Closed walks for free fermions on an infinite decorated chain of three sites per cell

Each site has one fermion mode, and the number of particles is free. H is the sum of h over all shifts of the site numbers by multiples of 3. Enclose the ground-state energy per cell, e₀, for
  (a) h = (−c₁†c₃ + c₁†c₅ − 2c₂†c₃ − c₃†c₄ + c₃†c₅ + h.c.) − c₁†c₁ + c₂†c₂ − c₃†c₃
  (b) h = (−c₁†c₃ − c₁†c₅ − c₂†c₃ − c₃†c₄ − c₃†c₅ + h.c.)
  (c) h = (−c₁†c₃ − c₁†c₅ − c₂†c₃ − c₃†c₄ − c₃†c₅ + h.c.) + c₁†c₁ + c₂†c₂ − c₃†c₃
  (d) h = (−c₁†c₃ − 2c₁†c₅ − c₂†c₃ − c₃†c₄ − c₃†c₅ + h.c.)

Bounds, including intermediate ones, are rounded outwards (lower ones down, upper ones up). Percentages come from the rounded numbers as printed.

(a) Let T be the one-particle matrix, with traces per cell. Filling its negative levels gives e₀ = (tr T − S)/2, with S = tr |T|. S is bounded through the traces of powers of T, which are sums over closed walks. Here tr T = −1. Applied to each site's unit vector, T, T² and T³ give the nonzero amplitudes (with × marking repeats)
  site 1: {−1 ×3, 1}, {−2, −1, 1 ×3, 2 ×2, 3, 4}, {−11, −10 ×2, −2 ×4, −1, 1, 2 ×2, 3, 10}
  site 2: {−2, 1 ×3}, {−2 ×2, −1 ×3, 1, 2, 7}, {−19, −2 ×2, −1 ×3, 2 ×3, 5, 10, 12}
  site 3: {−2, −1 ×3, 1}, {−2, −1 ×4, 2, 3, 8}, {−19, −14, −11, −10, 1, 2 ×3, 3, 12}
Their squared norms add up to tr T² = 4 + 7 + 8 = 19, tr T⁴ = 41 + 65 + 85 = 191 and tr T⁶ = 456 + 653 + 944 = 2053. By Hölder's inequality, √((tr T²)³/tr T⁴) ≤ S ≤ √(n tr T²) for n sites. That is √(19³/191) ≤ S ≤ √(3·19), or 5.9925 ≤ S ≤ 7.5499.

By the rows' sums of absolute values, every level has a size x between 0 and 6. Sum over the levels a polynomial that is nonnegative there, and whose only odd power is x:
  (2x − 5)²(6 − x)(x + 11) = −4x⁴ + 339x² − 1445x + 1650, so S ≤ (−4·191 + 339·19 + 1650·3)/1445 ≤ 7.3544
  (x² − 5x + 5)²(x² + 10x + 30) = x⁶ − 35x⁴ + 575x² − 1250x + 750, so S ≤ (2053 − 35·191 + 575·19 + 750·3)/1250 = 6.8344
  x(x − 3)²(6 − x)(2x² + 24x + 81) = −2x⁶ + 117x⁴ − 2349x² + 4374x, so S ≥ (2·2053 − 117·191 + 2349·19)/4374 ≥ 6.0333
Finally, e₀ = (−1 − S)/2.

Hence −3.9172 ≤ e₀ ≤ −3.5166, a gap of 13% of the upper bound's depth below the spectrum's mean (at −1/2). A grid of wavevectors gives −3.710 (uncertified).

(b) Here tr T = 0. Applied to each site's unit vector, T, T² and T³ give the nonzero amplitudes
  site 1 (and 2, in another order): {−1 ×3}, {1 ×6, 2, 3}, {−7 ×2, −5, −2 ×7, −1 ×2}
  site 3: {−1 ×4}, {1 ×4, 2 ×2, 4}, {−7 ×4, −2 ×7, −1 ×2}
So tr T² = 2·3 + 4 = 10, tr T⁴ = 2·19 + 28 = 66 and tr T⁶ = 2·153 + 226 = 532. By Hölder's inequality, √(10³/66) ≤ S ≤ √(3·10), or 3.8924 ≤ S ≤ 5.4773.

Now x ≤ 4:
  (2x − 3)²(4 − x)(x + 7) = −4x⁴ + 139x² − 363x + 252, so S ≤ (−4·66 + 139·10 + 252·3)/363 = 1882/363 ≤ 5.1846
  (x² − 4x + 3)²(x² + 8x + 19) = x⁶ − 23x⁴ + 235x² − 384x + 171, so S ≤ (532 − 23·66 + 235·10 + 171·3)/384 = 1877/384 ≤ 4.8881
  x(2x − 5)²(4 − x)(36x² + 324x + 845) = −144x⁶ + 4504x⁴ − 56325x² + 84500x, so S ≥ (144·532 − 4504·66 + 56325·10)/84500 ≥ 4.0543
Finally, e₀ = −S/2.

Hence −2.4441 ≤ e₀ ≤ −2.0271, a gap of 21% of the upper bound's depth below the spectrum's mean (at 0). A grid of wavevectors gives −2.297.

(c) Here tr T = 1. Applied to each site's unit vector, T, T² and T³ give the nonzero amplitudes
  site 1 (and 2): {−1 ×3, 1}, {−1, 1 ×5, 2, 4}, {−8, −7 ×2, −2 ×2, −1 ×5, 1, 4}
  site 3: {−1 ×5}, {1 ×4, 2 ×2, 5}, {−8 ×2, −7 ×3, −4 ×2, −2 ×2, −1 ×4}
So tr T² = 2·4 + 5 = 13, tr T⁴ = 2·26 + 37 = 89 and tr T⁶ = 2·192 + 319 = 703. By Hölder's inequality, √(13³/89) ≤ S ≤ √(3·13), or 4.9684 ≤ S ≤ 6.2450.

Now x ≤ 5:
  (x − 2)²(5 − x)(x + 9) = −x⁴ + 57x² − 196x + 180, so S ≤ (−89 + 57·13 + 180·3)/196 = 298/49 ≤ 6.0817
  (x² − 4x + 3)²(x² + 8x + 19) = x⁶ − 23x⁴ + 235x² − 384x + 171, so S ≤ (703 − 23·89 + 235·13 + 171·3)/384 = 139/24 ≤ 5.7917
  x(2x − 5)²(5 − x)(8x² + 80x + 225) = −32x⁶ + 1300x⁴ − 18125x² + 28125x, so S ≥ (32·703 − 1300·89 + 18125·13)/28125 ≥ 5.0638
Finally, e₀ = (1 − S)/2.

Hence −2.3959 ≤ e₀ ≤ −2.0319, a gap of 14% of the upper bound's depth below the spectrum's mean (at 1/2). A grid of wavevectors gives −2.252.

(d) Here tr T = 0. Applied to each site's unit vector, T, T² and T³ give the nonzero amplitudes
  site 1 (and 2): {−2, −1 ×2}, {1 ×4, 2 ×3, 6}, {−16, −10 ×2, −4 ×5, −2 ×4}
  site 3: {−1 ×4}, {2 ×6, 4}, {−10 ×4, −4 ×3, −2 ×6}
So tr T² = 2·6 + 4 = 16, tr T⁴ = 2·52 + 40 = 144 and tr T⁶ = 2·552 + 472 = 1576. By Hölder's inequality, √(16³/144) ≤ S ≤ √(3·16), or 5.3333 ≤ S ≤ 6.9283.

Now x ≤ 4:
  (x − 2)²(4 − x)(x + 8) = −x⁴ + 44x² − 144x + 128, so S ≤ (−144 + 44·16 + 128·3)/144 = 59/9 ≤ 6.5556
  (x² − 5x + 5)²(x² + 10x + 30) = x⁶ − 35x⁴ + 575x² − 1250x + 750, so S ≤ (1576 − 35·144 + 575·16 + 750·3)/1250 = 6.3888
  x(2x − 5)²(4 − x)(36x² + 324x + 845) = −144x⁶ + 4504x⁴ − 56325x² + 84500x, so S ≥ (144·1576 − 4504·144 + 56325·16)/84500 ≥ 5.6753
Finally, e₀ = −S/2.

Hence −3.1944 ≤ e₀ ≤ −2.8376, a gap of 13% of the upper bound's depth below the spectrum's mean (at 0). A grid of wavevectors gives −2.996.